Three proposed lower bounds for 5 spin-polarized electrons in a 2D trap

In the 2D continuum and in oscillator units, 5 spin-polarized electrons have H = Σ (pᵢ² + rᵢ²)/2 + Σ 3/(2rᵢⱼ), with ten pairs. E is the lowest energy.
Test these claims.
(a) Keep 0.6 of the trap with the kinetic energy, which scales the energy without repulsion, 11, and 0.4 with the repulsion, for a classical minimum: E ≥ 11·√0.6 + 0.4^(1/3)·22.5/7.5^(1/3).
(b) The ground state without repulsion, at 11, has a mean rᵢⱼ² of 5. By Jensen's inequality E ≥ 11 + 15/√5.
(c) The oscillator shells give at least 11, and by convexity the classical potential energy is at least 22.5/7.5^(1/3), so E ≥ 11 + 22.5/7.5^(1/3).

Final and intermediate bounds are rounded outwards (lower ones down, upper ones up) unless marked otherwise, with their coefficients rounded in the safe direction. Gaps come from the printed bounds.

1. A determinant. Fill the unit oscillator's orbitals, labelled by right and left circular quanta: (0,0) (1,0) (0,1) (2,0) (0,2) for all spins parallel. The pair distribution follows from the form factors ⟨a|e^(ik·r)|b⟩, quoted without e^(−x/2), where x = k²/2. Each mode contributes the Laguerre polynomial Lₙ(y) on the diagonal, and the squared modulus (m!/n!)y^(n−m)[Lₘ^(n−m)(y)]² between m < n quanta, with y = x/2. The squared form factors between different orbitals are x/2 for (0,0)(1,0), (0,0)(0,1); x²/8 for (0,0)(2,0), (0,0)(0,2); x²/4 for (1,0)(0,1); x − x²/2 + x³/16 for (1,0)(2,0), (0,1)(0,2); x³/16 for (1,0)(0,2), (0,1)(2,0); x⁴/64 for (2,0)(0,2).
The diagonal form factors sum to 5 − 3x + x²/4, whose square is 25 − 30x + 23x²/2 − 3x³/2 + x⁴/16.
Exchange removes the sum of all squared moduli, 5 + 2x² + x⁴/16.
Halving the rest, Σ⟨e^(ik·rᵢⱼ)⟩ = (10 − 15x + 19x²/4 − 3x³/4)e^(−x). By Fourier transformation, xʲe^(−x) adds to ⟨rˢ⟩ the Gaussian's value times (−s/2)(1 − s/2)…(j − 1 − s/2).
In Σ⟨1/rᵢⱼ⟩ the powers of x count as 1, 1/2, 3/4, 15/8 times √(π/2), which gives (10 − 15/2 + 57/16 − 45/32)·√(π/2) ≤ 5.8358.
No particle can lose a quantum, so the centre of mass is in its ground state, and the relative motion has the oscillator energy 6 + 4 = 10, half of it kinetic.

2. The upper bound. Stretching only the relative coordinates by t gives ⟨H⟩ ≤ 1 + 5/t² + 5t² + 8.7537/t. At t = 1.2, E ≤ 18.967.

3. A bound that holds. 1/r is convex in r², so 1/r ≥ 3/(2d) − r²/(2d³) for any d > 0, which leaves a solvable oscillator. The sum of rᵢⱼ² is the particle number times the sum of squared distances from the centre of mass, so only the relative modes soften, to a frequency Ω. Here Ω² = 1 − 7.5/d³ and the constant is 22.5/d. Filling shells, the relative modes give at least 10Ω. At and near the optimized d:
d = 2.3: Ω = √(1 − 7.5/2.3³) ≥ 0.6193 and E ≥ 1 + 10·0.6193 + 22.5/2.3 ≥ 16.975
d = 2.6: Ω = √(1 − 7.5/2.6³) ≥ 0.7571 and E ≥ 1 + 10·0.7571 + 22.5/2.6 ≥ 17.224
d = 3.2: Ω = √(1 − 7.5/3.2³) ≥ 0.8781 and E ≥ 1 + 10·0.8781 + 22.5/3.2 ≥ 16.812

4. The claims.
(a) comes to 16.989 (rounded down), and is sound. The trap is at least Σ rᵢⱼ²/10, and each of the 10 terms 0.4r²/10 + 3/(2r) is bounded by its own minimum.
(b) comes to about 17.708, which the bounds here don't decide. The argument fails. Jensen's inequality needs the mean rᵢⱼ² of the interacting state, which is free to expand.
(c) comes to 22.494 (rounded down), and is false: the trial state lies at least 3.527 below it. Both numbers use the whole trap.

Result: 17.224 ≤ E ≤ 18.967. Relative to the trial energy's rise above the free level, 18.967 − 11 = 7.967, the gaps are 21.9% (tangent) and 24.8% (claim (a)).